A donor with three different masses

The masses along x, y and z are 1, 2.5 and 10. In effective atomic units H = ½p_x² + 0.2p_y² + 0.05p_z² − 1/r. Enclose E, the second level with even parity under x → −x, even parity under y → −y and odd parity under z → −z, in the 3D continuum.

Bounds are rounded outwards (lower ones down, upper ones up), and each ε up to which W ≥ 0 is proved is rounded down. Gaps and percentages come from the printed numbers.

Lowering every inverse mass to 0.1 leaves a Coulomb level with n = 3, so E ≥ −1/(2·0.1·3²) ≥ −0.5556.

To prove E ≥ ε, show that H − ε has at most one negative eigenvalue. For a share t of the kinetic energy, write H − ε = [t(p² + λ²)/2 − 1/r] + W. The bracket is diagonal in the Sturmians, which are Coulomb functions with the common exponent λ and ⟨1/r⟩ = 1. Its entries are tλn − 1, with n = radial nodes + ℓ + 1, so only the first few are negative. W is a sum of squares ‖Xψ‖². Projecting each Xψ on a few Sturmians can only lower it, and leaves a finite matrix (Bazley–Fox).

Take t = 0.1, λ = 2.7 and ε = −0.3646, so that W = 0.45p_x² + 0.15p_y² + 0.0001. Drop the last term, which is positive. Let c₁ to c₈ be ψ's coefficients on (nℓ, abs(m)) = (2p, 0), (3p, 0), (4p, 0), (4f, 2), (4f, 0), (5p, 0), (5f, 2), (5f, 0). The bracket is nonnegative on all others, and on these it gives
  −0.46c₁² − 0.19c₂² + 0.08c₃² + 0.08c₄² + 0.08c₅² + 0.35c₆² + 0.35c₇² + 0.35c₈².
Projected on n ≤ 4, the term in p_x² adds
  0.4629(c₁ + (3/8)c₂ − (√10/10)c₃ − (√6/2)c₄ + (3√10/10)c₅ − (3√5/40)c₆ − (√3/4)c₇ + (3√5/20)c₈)²
  + 0.4556(c₂ − (√5/5)c₆ − (2√3/3)c₇ + (2√5/5)c₈)².
The term in p_y² adds
  0.1543(c₁ + (3/8)c₂ − (√10/10)c₃ + (√6/2)c₄ + (3√10/10)c₅ − (3√5/40)c₆ + (√3/4)c₇ + (3√5/20)c₈)²
  + 0.1519(c₂ − (√5/5)c₆ + (2√3/3)c₇ + (2√5/5)c₈)².
The sum has the diagonal 0.157, 0.504, 0.142, 1.01, 0.635, 0.489, 1.28, 0.905. Eliminating c₈ down to c₁ gives the pivots 0.905, 1.13, 0.399, 0.588, 0.748, 0.087, 0.018, −0.398. With only one negative pivot, E ≥ −0.3646.

Now every square is projected on n ≤ N + 1 and ℓ ≤ max ℓ + 1. The upper bound is Rayleigh–Ritz's on n ≤ N, with its own λ, and both are checked in interval arithmetic.
N | max ℓ | functions | λ | t | lower | upper | gap/binding | seconds, given λ
3 | 2 | 2 | 2.7 | 0.098 | −0.36 | −0.163 | 0.79 | 0.05
4 | 3 | 5 | 2.6 | 0.099 | −0.36 | −0.181 | 0.72 | 0.05
6 | 5 | 14 | 2.6 | 0.082 | −0.280 | −0.226 | 0.22 | 0.04
8 | 7 | 30 | 2.6 | 0.075 | −0.2563 | −0.2407 | 0.063 | 0.05
11 | 10 | 70 | 3 | 0.055 | −0.2491 | −0.2467 | 0.0097 | 0.06
15 | 11 | 154 | 3 | 0.055 | −0.24806 | −0.24761 | 0.0018 | 0.1
21 | 13 | 336 | 3 | 0.055 | −0.247879 | −0.247788 | 3.7e-4 | 0.3
29 | 16 | 672 | 4 | 0.03 | −0.247843 | −0.247823 | 8.1e-5 | 2
The binding energy obeys 0.247823 ≤ −E ≤ 0.247843, and relative gaps use its lower end. The earlier lower bounds fall short of the best upper one by 124% (heaviest mass) and 47% (the worked projection).

At N = 15 and ε = −0.24806, W = 0.4725p_x² + 0.1725p_y² + 0.0225p_z² + 0.00056. Without the term in p_x², the bound is −0.47; without p_y², the bound is −0.36; without p_z², the bound is −0.339.

Keeping only the lowest angular momenta, at N = 15 and the same λ, with t searched afresh:
max ℓ | its weight in ψ at N = 29 (uncertified) | lower | upper
1 | 0.8152 | −0.36 | −0.163
3 | 0.1435 | −0.285 | −0.218
5 | 0.0316 | −0.2576 | −0.2389
7 | 0.0075 | −0.2503 | −0.2453
9 | 0.0018 | −0.24846 | −0.24714

At N = 15 and λ = 3, a small t leaves more Sturmians with tλn < 1, and a large t makes W ≥ 0 fail sooner:
t | 1/(tλ) | W ≥ 0 is proved up to ε = | lower
0.006 | 55.6 | −0.0270 | none found
0.01 | 33.3 | −0.0450 | none found
0.03 | 11.1 | −0.1350 | −0.24817
0.055 | 6.06 | −0.2475 | −0.24806
0.077 | 4.33 | −0.3465 | −0.3466

The best Ritz function's moments (uncertified) are ⟨1/r⟩ ≈ 0.496, ⟨x²⟩ ≈ 3.20, ⟨y²⟩ ≈ 1.89, ⟨z²⟩ ≈ 3.86, ⟨p_x²⟩ ≈ 0.135, ⟨p_y²⟩ ≈ 0.256 and ⟨p_z²⟩ ≈ 2.58.

Other levels, bounded the same way:
sector | level | lower | upper | level − E ≥ | ≤
even in x, even in y, even in z | 1 | −1.29417 | −1.29391 | −1.04635 | −1.04606
even in x, odd in y, even in z | 1 | −0.31296 | −0.31293 | −0.06514 | −0.06508
even in x, odd in y, odd in z | 1 | −0.19134 | −0.19132 | 0.05648 | 0.05653
even in x, even in y, odd in z | 1 | −0.50595 | −0.50591 | −0.25813 | −0.25806

Varying the mass along z:
mass along z | binding at least | at most
3 | 0.12735 | 0.12737
7 | 0.20498 | 0.20500
10 | 0.24782 | 0.24785
14 | 0.29410 | 0.29449